Bound states of a network with eight attractive vertices and one lead

The wires are AC, BE, DF, EG, GH, GJ, JL of length 1; AB, AL of length 2; AK, BC, BD, FI, JK of length 3. A half-infinite lead starts at A. A continuous ψ has the energy ∫ψ′² + Σαψ(vertex)², with α = −2 at B, C, D, E, F, I, K and L; α = 0 at A, G, H and J. Count the levels λ = −κ² below the continuum, and bound them.

Bounds on λ and κ are rounded outwards (lower ones down, upper ones up), and for the supersolution κ coth κℓ is rounded down and κ/sinh κℓ up. Percentages and factors come from the printed bounds, and are rounded up.

For given vertex values, named after the vertices, the least energy is approached with ψ linear on the wires and nearly constant on the leads:

7A²/3 + B²/6 − 2C²/3 − 2D²/3 − 2F²/3 + 3G² + H² − 5I²/3 + 7J²/3 − 4K²/3 − L²/2 − AB − 2AC − 2AK/3 − AL − 2BC/3 − 2BD/3 − 2BE − 2DF − 2EG − 2FI/3 − 2GH − 2GJ − 2JK/3 − 2JL
= (H − G)² − (5/3)(I + F/5)² − (3/5)(F + 5D/3)² + (D − B/3)² − (2/3)(C + 3A/2 + B/2)² + (2/9)(B − 9E/2)² − (9/2)(E + 2G/9)² + (20/9)(G − 9J/20)² + (23/6)(A − 2K/23 − 3L/23)² + (113/60)(J − 20K/113 − 60L/113)² − (3694/2599)(K + 573L/3694)² − (3923/3694)L².

With six negative squares, there are exactly six negative levels.

Cutting every wire at its midpoint lowers all levels, and forcing ψ = 0 at a vertex's neighbours raises the lowest. Either way, each attractive vertex is left at the centre of a star, whose κ solves one equation.

vertex | cut star | pinned star
B | κ[tanh(κ/2) + tanh(κ) + 2 tanh(3κ/2)] = 2, κ ≤ 0.76 | unbound: Σ1/ℓ = 13/6 ≥ 2
C, D, F | κ[tanh(κ/2) + tanh(3κ/2)] = 2, κ ≤ 1.304 | κ[coth(κ) + coth(3κ)] = 2, κ ≥ 0.787
E | κ[2 tanh(κ/2)] = 2, κ ≤ 1.544 | unbound: Σ1/ℓ = 2 ≥ 2
I | κ[tanh(3κ/2)] = 2, κ ≤ 2.01 | κ[coth(3κ)] = 2, κ ≥ 1.99
K | κ[2 tanh(3κ/2)] = 2, κ ≤ 1.082 | κ[2 coth(3κ)] = 2, κ ≥ 0.994
L | κ[tanh(κ/2) + tanh(κ)] = 2, κ ≤ 1.362 | κ[coth(κ) + coth(2κ)] = 2, κ ≥ 0.742

So −4.05 ≤ λ₁ ≤ −3.96.

For given vertex values, the least energy plus κ²∫ψ² is a quadratic form. Its matrix Q has the diagonal α + κ×(leads) + Σκ coth κℓ and the off-diagonals −κ/sinh κℓ. At κ = 2.01, (κ coth κℓ, κ/sinh κℓ) is (2.083, 0.549) for ℓ = 1; (2.011, 0.073) for ℓ = 2; (2.010, 0.010) for ℓ = 3. Rounded down and applied to (1, 1, 1, 1, 1, 1, 1, 1, 20, 1, 1, 1), Q gives

A: 10.125×1 − 0.073×(1 + 1) − 0.549×1 − 0.010×1 = 9.42
B: 6.114×1 − 0.073×1 − 0.010×(1 + 1) − 0.549×1 = 5.472
C: 2.093×1 − 0.549×1 − 0.010×1 = 1.534
D: 2.093×1 − 0.010×1 − 0.549×1 = 1.534
E: 2.166×1 − 0.549×(1 + 1) = 1.068
F: 2.093×1 − 0.549×1 − 0.010×20 = 1.344
G: 6.249×1 − 0.549×(1 + 1 + 1) = 4.602
H: 2.083×1 − 0.549×1 = 1.534
I: 0.010×20 − 0.010×1 = 0.19
J: 6.176×1 − 0.549×(1 + 1) − 0.010×1 = 5.068
K: 2.020×1 − 0.010×(1 + 1) = 2
L: 2.094×1 − 0.073×1 − 0.549×1 = 1.472

Such a positive vector with no negative row (a supersolution) makes Q positive semidefinite, so λ₁ ≥ −4.0401. In general Q has one negative pivot for each level below −κ². Take the pivots from A to L.

At κ = 2.001 they are 10.1, 6.08, 2.05, 2.08, 2.10, 1.93, 6.08, 2.03, 0.00097, 6.10, 2.00, 2.03, and at 2 the negative one is I's −2.6×10⁻⁵, so −4.0041 ≤ λ₁ ≤ −4.0000.
At κ = 1.278 they are 6.64, 3.34, 0.681, 0.771, 0.807, −0.00059, 4.00, 1.34, 4.10, 4.08, 0.557, 0.633, and at 1.277 the negative ones are F's −0.0046 and I's −0.060, so −1.6333 ≤ λ₂ ≤ −1.6307.
At κ = 1.01 they are 5.44, 2.38, 0.193, 0.329, 0.319, −1.88, 1.73, 0.904, −0.980, 3.05, 0.022, 0.012, and at 1.009 the negative ones are F's −1.9, I's −0.98 and L's −0.00074, so −1.0201 ≤ λ₃ ≤ −1.0180.
At κ = 0.981 they are 5.31, 2.28, 0.141, 0.283, 0.254, −2.36, 1.10, 0.636, −1.01, 2.23, −0.043, 0.0030, and at 0.98 the negative ones are F's −2.4, I's −1.0, K's −0.046 and L's −0.016, so −0.9624 ≤ λ₄ ≤ −0.9604.
At κ = 0.903 they are 4.98, 2.01, −0.00012, 1.08, 8.01, −4.12, 3.76, 1.05, −1.09, 3.18, −0.189, 0.0010, and at 0.902 the negative ones are C's −0.0019, F's −4.2, I's −1.1, K's −0.19 and L's −0.0016, so −0.8155 ≤ λ₅ ≤ −0.8136.
At κ = 0.878 they are 4.87, 1.93, −0.045, 0.127, 0.231, −6.28, 0.507, −0.291, −1.11, 9.96, −0.191, 0.011, and at 0.877 the negative ones are C's −0.047, F's −6.4, H's −0.65, I's −1.1, K's −0.20 and L's −0.0048, so −0.7709 ≤ λ₆ ≤ −0.7691.

Against those upper bounds, κ² of the deepest cut stars overstates the binding energies by at most 1.1%, 47%, 83%, 78%, a factor of 2.1 and a factor of 2.3, and the supersolution, with κ set just above the numerical ground state's, overstates the first by at most 1.1%.